Casimir bounds for Fe₈ as an 8-site fragment of the body-centred cubic lattice

All 8 sites are Fe³⁺ (s = 5/2). H = Σ J Sᵢ·Sⱼ over 10 bonds (model values, cm⁻¹):
J = 50 on 1–4, 1–5, 1–7, 2–6, 3–7
J = 30 on 6–8, 7–8
J = 20 on 1–6, 4–8, 5–8
Bound E₀, the lowest of its 1,679,616 energies, by splitting H into solvable pieces.

Bounds, including those in the coupled state's steps, are rounded outwards (lower ones down, upper ones up). Gaps, the slack and its shares come from the printed numbers.

If H is a sum of pieces, E₀ is at least the sum of their lowest eigenvalues. S(A) sums the spins on the sites A, so S(A)² = Σ s(s+1) + 2Σ Sᵢ·Sⱼ. Two such spins of sizes a and b, coupled to c (written a ⊗ b → c), have S(A)·S(B) = [c(c+1) − a(a+1) − b(b+1)]/2. Images are under (4 5).

Minimizing each bond, E₀ ≥ −5×50×(5/2)×(5/2 + 1) − 3×20×(5/2)×(5/2 + 1) − 2×30×(5/2)×(5/2 + 1) = −3237.5. That would need S₁·S(4,5,6,7) = −4×8.75 = −35, below its minimum −27.5.

A star is a site with some of its neighbours. A linear program shares the couplings among stars:
  10 S₇·S(1,3,8) ≥ −10×(5/2)×(15/2 + 1) = −212.5
  20 S₈·S(4,5,7) ≥ −20×(5/2)×(15/2 + 1) = −425
  50 S₁·S(4,5) ≥ −50×(5/2)×(5 + 1) = −750
  20 S₆·S(1,2) ≥ −20×(5/2)×(5 + 1) = −300
  30 S₆·S(2,8) ≥ −30×(5/2)×(5 + 1) = −450
  40 S₇·S(1,3) ≥ −40×(5/2)×(5 + 1) = −600
Pairs in several pieces get their full J: 40 + 10 = 50 on 1–7, 3–7; 30 + 20 = 50 on 2–6; 20 + 10 = 30 on 7–8. So E₀ ≥ −212.5 − 425 − 750 − 300 − 450 − 600 = −2737.5. Bicliques such as S(1,8)·S(4,5,6,7) gain nothing.

Any state's mean energy bounds E₀ from above. A collinear state with 4, 5, 6, 7 down satisfies every bond and gives −5×312.5 − 2×187.5 − 3×125 = −2312.5. In a coupled state Sᵢ acts as gᵢS(A) (projection theorem), with g = 1 at first. Joining A to B adds the energy K times the product S(A)·S(B), where K = Σ J gᵢgⱼ over the bonds between them:
  Align S(1,3,8) to 15/2: g = 1/3.
  Align S(4,5,6) to 15/2: g = 1/3.
  S(1,3,8) with S₇, 15/2 ⊗ 5/2 → 5: product (30 − 63.75 − 8.75)/2 = −21.25, K = 2×50×(1/3) + 30×(1/3) = 130/3, energy −5525/6; g scales by (63.75 − 21.25)/30 = 17/12 and −5/12.
  S(1,3,7,8) with S(4,5,6), 5 ⊗ 15/2 → 5/2: product (8.75 − 30 − 63.75)/2 = −42.5, K = 2×50×(1/3)×(17/36) + 3×20×(1/3)×(17/36) + 30×(1/3)×(17/36) = 1615/54, energy < −1271.0; g scales by (30 − 42.5)/8.75 = −10/7 and 17/7.
  S(1,3…8) with S₂, 5/2 ⊗ 5/2 → 0: product (0 − 8.75 − 8.75)/2 = −8.75, K = 50×(17/21) = 850/21, energy −2125/6.
So E₀ ≤ −5525/6 − 1271.0 − 2125/6 = −2546.0, with S = 0.

method | certified E₀ | relative gap to −2611.1
10 bonds | ≥ −3237.5 | 24%
+ 32 stars | ≥ −2737.5 | 4.8%
+ 11 bicliques | ≥ −2737.5 | 4.8%
+ mixtures of S(A)², S(B)², S(A)·S(B) (0.1 s) | ≥ −2737.5 | 4.8%
SDP, ⟨O†O⟩ ≥ 0 for O linear in the spins (22 moments, <0.1 s) | ≥ −3237.6 | 24%
SDP, O quadratic (296 moments, 0.1 s) | ≥ −2613.2 | 0.080%
collinear | ≤ −2312.5 | 11%
coupled | ≤ −2546.0 | 2.5%
matrix-product state (76 multiplets kept, S = 0, 0.8 s) | ≤ −2611.1 | 0

Uncertified ⟨Sᵢ·Sⱼ⟩, averaged over images, in the matrix-product state (coupled state in brackets): −7.15 (−6.69) on 1–4, −5.85 (−6.69) on 1–6, −6.62 (−7.08) on 1–7, −7.89 (−7.08) on 2–6, −7.65 (−7.08) on 3–7, −6.95 (−6.69) on 4–8, −6.53 (−6.69) on 6–8, −6.56 (−7.08) on 7–8. The last split's slack, −2611.1 + 2737.5 = 126.4, divides among its pieces by how far their means in that state (from unrounded correlations) exceed their minima:
piece | mean | minimum | share with images
50 S₁·S(4,5) | −715.5 | −750 | 27%
40 S₇·S(1,3) | −570.6 | −600 | 23%
20 S₆·S(1,2) | −275 | −300 | 20%
30 S₆·S(2,8) | −432.7 | −450 | 14%
20 S₈·S(4,5,7) | −409.3 | −425 | 12%
10 S₇·S(1,3,8) | −208.2 | −212.5 | 3%
Rounding makes the shares total 99%.